Keeping one direction of a positive remainder for a three-term power-law potential in five dimensions

(a) A particle in five dimensions has H = −∇² + V with V = 9r − 1/r + 4/r² (ħ²/2m = 1). E₀ is its lowest energy. Compare V with a solvable potential, then improve that bound by the Cauchy–Schwarz inequality.
(b) As in (a), with V = 9r − 6/r + 4/r².
(c) As in (a), with V = 9r − 10/r + 4/r².

Bounds are rounded outwards (lower ones down, upper ones up). Percentages come from the rounded numbers as printed.

(a) The ground state has no node, so work among radial states. Here ∇²ψ = ψ″ + 4ψ′/r, with weight r⁴.

With the Kratzer potential V₀ = 4/r² − 15/r, H₀ has levels eₙ = −225/(4(n + 3)²). It has φ = r e^(−5r/2) at energy e₀ = −25/4 and a gap Δ = 175/64 above it. The remainder P = V − V₀ − 112/5 is nonnegative,
  r(V − V₀ − 112/5) = 9r² − 112r/5 + 14 = 9(r − 56/45)² + 14/225 ≥ 0
and dropping it gives E₀ ≥ −25/4 + 112/5 = 323/20.

Keep instead P ≥ |Pφ⟩⟨Pφ|/⟨P⟩ and H₀ ≥ e₀ + Δ(1 − |φ⟩⟨φ|). Their sum exceeds e₀ by at least the lower eigenvalue δ of a 2 × 2 matrix on the span of φ and Pφ, with trace Δ + ⟨P²⟩/⟨P⟩ and determinant Δ⟨P⟩. Averaging over the normalized φ², ⟨rⁿ⁺¹⟩/⟨rⁿ⟩ = (n + 7)/5, so ⟨1/r²⟩ = 5/6, ⟨1/r⟩ = 5/6, ⟨r⟩ = 7/5 and ⟨r²⟩ = 56/25. Then
  ⟨P⟩ = ⟨9r − 112/5 + 14/r⟩ = 63/5 − 112/5 + 35/3 = 28/15
  ⟨P²⟩ = ⟨81r² − 2016r/5 + 18844/25 − 3136/(5r) + 196/r²⟩ = 4536/25 − 14112/25 + 18844/25 − 1568/3 + 490/3 = 854/75
  trace = 175/64 + (854/75)/(28/15) = 2827/320 and determinant = 245/48
so E₀ ≥ 323/20 + δ = 323/20 + 2827/640 − √((2827/640)² − 245/48) > 16.771. From above, φ itself gives E₀ ≤ 323/20 + 28/15 = 1081/60 < 18.017.

Take ψ = (1 − r/4)φ with φ = r² e^(−3r), so that ψ′/φ = 3r/4 − 15/4 + 2/r. Averaging over the normalized φ², ⟨rⁿ⁺¹⟩/⟨rⁿ⟩ = (n + 9)/6, so ⟨1/r²⟩ = 9/14, ⟨1/r⟩ = 3/4, ⟨r⟩ = 3/2, ⟨r²⟩ = 5/2 and ⟨r³⟩ = 55/12. Then
  norm = ⟨r²/16 − r/2 + 1⟩ = 5/32 − 3/4 + 1 = 13/32
  kinetic = ⟨9r²/16 − 45r/8 + 273/16 − 15/r + 4/r²⟩ = 45/32 − 135/16 + 273/16 − 45/4 + 18/7 = 303/224
  potential = ⟨9r³/16 − 9r²/2 + 143r/16 + 3/4 − 3/r + 4/r²⟩ = 165/64 − 45/4 + 429/32 + 3/4 − 9/4 + 18/7 = 2601/448
and E₀ ≤ (303/224 + 2601/448)/(13/32) = 3207/182 < 17.621.

So 16.771 ≤ E₀ ≤ 17.621, a gap of 15% of the zero-point energy (5.65). Numerically (uncertified) E₀ ≈ 17.5647. On the same scale the lower bounds 16.150 and 16.771 miss it by 25% and 14%, and the upper bounds 18.017 and 17.621 by 8.0% and 1.0%. The projection recovers 44% of what dropping P lost.

(b) With the Kratzer potential V₀ = 4/r² − 15/r, H₀ has levels eₙ = −225/(4(n + 3)²). It has φ = r e^(−5r/2) at energy e₀ = −25/4 and a gap Δ = 175/64 above it. The remainder P = V − V₀ − 18 is nonnegative,
  r(V − V₀ − 18) = 9r² − 18r + 9 = 9(r − 1)² ≥ 0
and dropping it gives E₀ ≥ −25/4 + 18 = 47/4.

Averaging over the normalized φ², ⟨rⁿ⁺¹⟩/⟨rⁿ⟩ = (n + 7)/5, so ⟨1/r²⟩ = 5/6, ⟨1/r⟩ = 5/6, ⟨r⟩ = 7/5 and ⟨r²⟩ = 56/25. Then
  ⟨P⟩ = ⟨9r − 18 + 9/r⟩ = 63/5 − 18 + 15/2 = 21/10
  ⟨P²⟩ = ⟨81r² − 324r + 486 − 324/r + 81/r²⟩ = 4536/25 − 2268/5 + 486 − 270 + 135/2 = 567/50
  trace = 175/64 + (567/50)/(21/10) = 2603/320 and determinant = 735/128
so E₀ ≥ 47/4 + δ = 47/4 + 2603/640 − √((2603/640)² − 735/128) > 12.53. From above, φ itself gives E₀ ≤ 47/4 + 21/10 = 277/20 = 13.85.

So 12.53 ≤ E₀ ≤ 13.85, a gap of 18% of the zero-point energy (7.31). Numerically (uncertified) E₀ ≈ 13.162. On the same scale the lower bounds 11.75 and 12.53 miss it by 19% and 8.6%, and the upper by 9.4%. The projection recovers 55% of what dropping P lost.

(c) With the Kratzer potential V₀ = 4/r² − 18/r, H₀ has levels eₙ = −81/(n + 3)². It has φ = r e^(−3r) at energy e₀ = −9 and a gap Δ = 63/16 above it. The remainder P = V − V₀ − 135/8 is nonnegative,
  r(V − V₀ − 135/8) = 9r² − 135r/8 + 8 = 9(r − 15/16)² + 23/256 ≥ 0
and dropping it gives E₀ ≥ −9 + 135/8 = 63/8.

Averaging over the normalized φ², ⟨rⁿ⁺¹⟩/⟨rⁿ⟩ = (n + 7)/6, so ⟨1/r²⟩ = 6/5, ⟨1/r⟩ = 1, ⟨r⟩ = 7/6 and ⟨r²⟩ = 14/9. Then
  ⟨P⟩ = ⟨9r − 135/8 + 8/r⟩ = 21/2 − 135/8 + 8 = 13/8
  ⟨P²⟩ = ⟨81r² − 1215r/4 + 27441/64 − 270/r + 64/r²⟩ = 126 − 2835/8 + 27441/64 − 270 + 384/5 = 2301/320
  trace = 63/16 + (2301/320)/(13/8) = 669/80 and determinant = 819/128
so E₀ ≥ 63/8 + δ = 63/8 + 669/160 − √((669/160)² − 819/128) > 8.72. From above, φ itself gives E₀ ≤ 63/8 + 13/8 = 19/2 = 9.5.

Take ψ = φ = r² e^(−4r), so that ψ′/φ = 2/r − 4. Averaging over the normalized φ², ⟨rⁿ⁺¹⟩/⟨rⁿ⟩ = (n + 9)/8, so ⟨1/r²⟩ = 8/7, ⟨1/r⟩ = 1 and ⟨r⟩ = 9/8. Then
  kinetic = ⟨16 − 16/r + 4/r²⟩ = 16 − 16 + 32/7 = 32/7
  potential = ⟨9r − 10/r + 4/r²⟩ = 81/8 − 10 + 32/7 = 263/56
and E₀ ≤ 32/7 + 263/56 = 519/56 < 9.27.

So 8.72 ≤ E₀ ≤ 9.27, a gap of 5.9% of the zero-point energy (9.35). Numerically (uncertified) E₀ ≈ 9.192. On the same scale the lower bounds 7.87 and 8.72 miss it by 14% and 5.0%, and the upper bounds 9.50 and 9.27 by 3.3% and 0.83%. The projection recovers 64% of what dropping P lost.